Three proposed lower bounds for three attracting masses, 2, 7 and 7

In the 3D continuum (ħ = 1), three particles with masses 2, 7 and 7 have
H = p₁²/4 + p₂²/14 + p₃²/14 − 3/r₁₂ − 5/r₁₃ − 3/r₂₃.
E is the bottom of the spectrum at zero total momentum, with no exchange symmetry imposed.
Test these claims.
(a) The local energy of exp(−14r₁₂/3 − 70r₁₃/9 − 21r₂₃/2) is −1519/36 − (490/27)·cos θ₁ − 7·cos θ₂ − (35/3)·cos θ₃, with θᵢ the angle at i. A triangle's cosines sum to at most 3/2, at 60°, so E ≥ −1519/36 − (490/27 + 7 + 35/3)/2.
(b) E is concave in the inverse masses and couplings, so they may be replaced by their means, 11/42 and 11/3. Hall and Post's bound then gives E ≥ −(9/8)·(11/3)²/(11/42).
(c) Pair 13 has at least −175/9, and particle 2, with reduced mass 63/16, is bound best when the pair is one point, so E ≥ −175/9 − (63/16)·6²/2.

Final and intermediate bounds are rounded outwards (lower ones down, upper ones up) unless marked otherwise, with their coefficients rounded in the safe direction. Gaps come from the printed bounds.

1. A trial state. Any state's mean energy bounds E from above. Put r₁₂ = x + y, r₁₃ = x + z, r₂₃ = y + z, with volume r₁₂r₁₃r₂₃ dx dy dz. For the weight exp(−αx − βy − γz), let Π = αβγ. In units of 1/Π³, the overlap (the integral of 1) is 2(α + β + γ)(αβ + αγ + βγ) − 4Π, and the integral of 1/r₁₂ is 2α²β² + (α + β + γ)Π. By parts, ψ = e^(−F) has ⟨p²⟩ = ⟨∇²F⟩/2. Take ψ = exp(−r₁₂ − 3r₁₃/2 − 5r₂₃/2).
ψ² has (α, β, γ) = (5, 7, 8), Π = 280 and overlap 2·20·131 − 4·280 = 4120. 1/r₁₂ gives 2·35² + 5600 = 8050, 1/r₁₃ gives 2·40² + 5600 = 8800 and 1/r₂₃ gives 2·56² + 5600 = 11872.
Then p₁² gives 8050 + (3/2)·8800 = 21250, p₂² gives 8050 + (5/2)·11872 = 37730 and p₃² gives (3/2)·8800 + (5/2)·11872 = 42880. The kinetic energy is (1/4)·21250 + (1/14)·37730 + (1/14)·42880 = 154985/14 and the net attraction is 3·8050 + 5·8800 + 3·11872 = 103766.
Multiplying the exponents by λ gives ⟨H⟩ ≤ 2.6870λ² − 25.185λ. At λ ≈ 4.686, E ≤ −25.185²/(4·2.6870) ≤ −59.01.

2. A bound that holds. Each of these momenta is conjugate to its pair's separation, and is squared using p₁ + p₂ + p₃ = 0:
k₁₂ = 2p₁/3 − p₂/3, k₁₂² = 2p₁²/3 + p₂²/3 − 2p₃²/9
k₁₃ = 3p₁/4 − p₃/4, k₁₃² = 3p₁²/4 − 3p₂²/16 + p₃²/4
k₂₃ = 0.6p₂ − 0.4p₃, k₂₃² = −0.24p₁² + 0.6p₂² + 0.4p₃²
The kinetic energy is at least 33k₁₂²/224 + 5k₁₃²/21 + 25k₂₃²/224, term by term:
p₁²: (2/3)(33/224) + (3/4)(5/21) − 0.24·(25/224) = 1/4
p₂²: (1/3)(33/224) − (3/16)(5/21) + 0.6·(25/224) = 1/14
p₃²: −(2/9)(33/224) + (1/4)(5/21) + 0.4·(25/224) = 1/14
As ak² − g/r ≥ −g²/(4a), E ≥ −(9/(33/224) + 25/(5/21) + 9/(25/224))/4 ≥ −61.69.

3. The claims.
(a) comes to about −60.60, which the bounds here don't decide. The argument fails. With unequal weights the equilateral triangle isn't the worst: the cosine terms reach 490/27 + 35/3 − 7 ≈ 22.81, not 18.41.
(b) comes to −57.75, and is false: the trial state lies at least 1.26 below it. Concavity runs the other way: the symmetric system is the mean of the six relabellings of this one, so its energy is at least E.
(c) comes to −90.32 (rounded down), and is sound. In Jacobi coordinates the kinetic energy has no cross term, and at fixed r₁₃ the outer part can be shared as 3 : 3 between two atoms.

Result: −61.69 ≤ E ≤ −59.01. Relative to the trial state's total binding, 59.01, the gaps are 4.5% (shared kinetic energy) and 53.1% (claim (c)).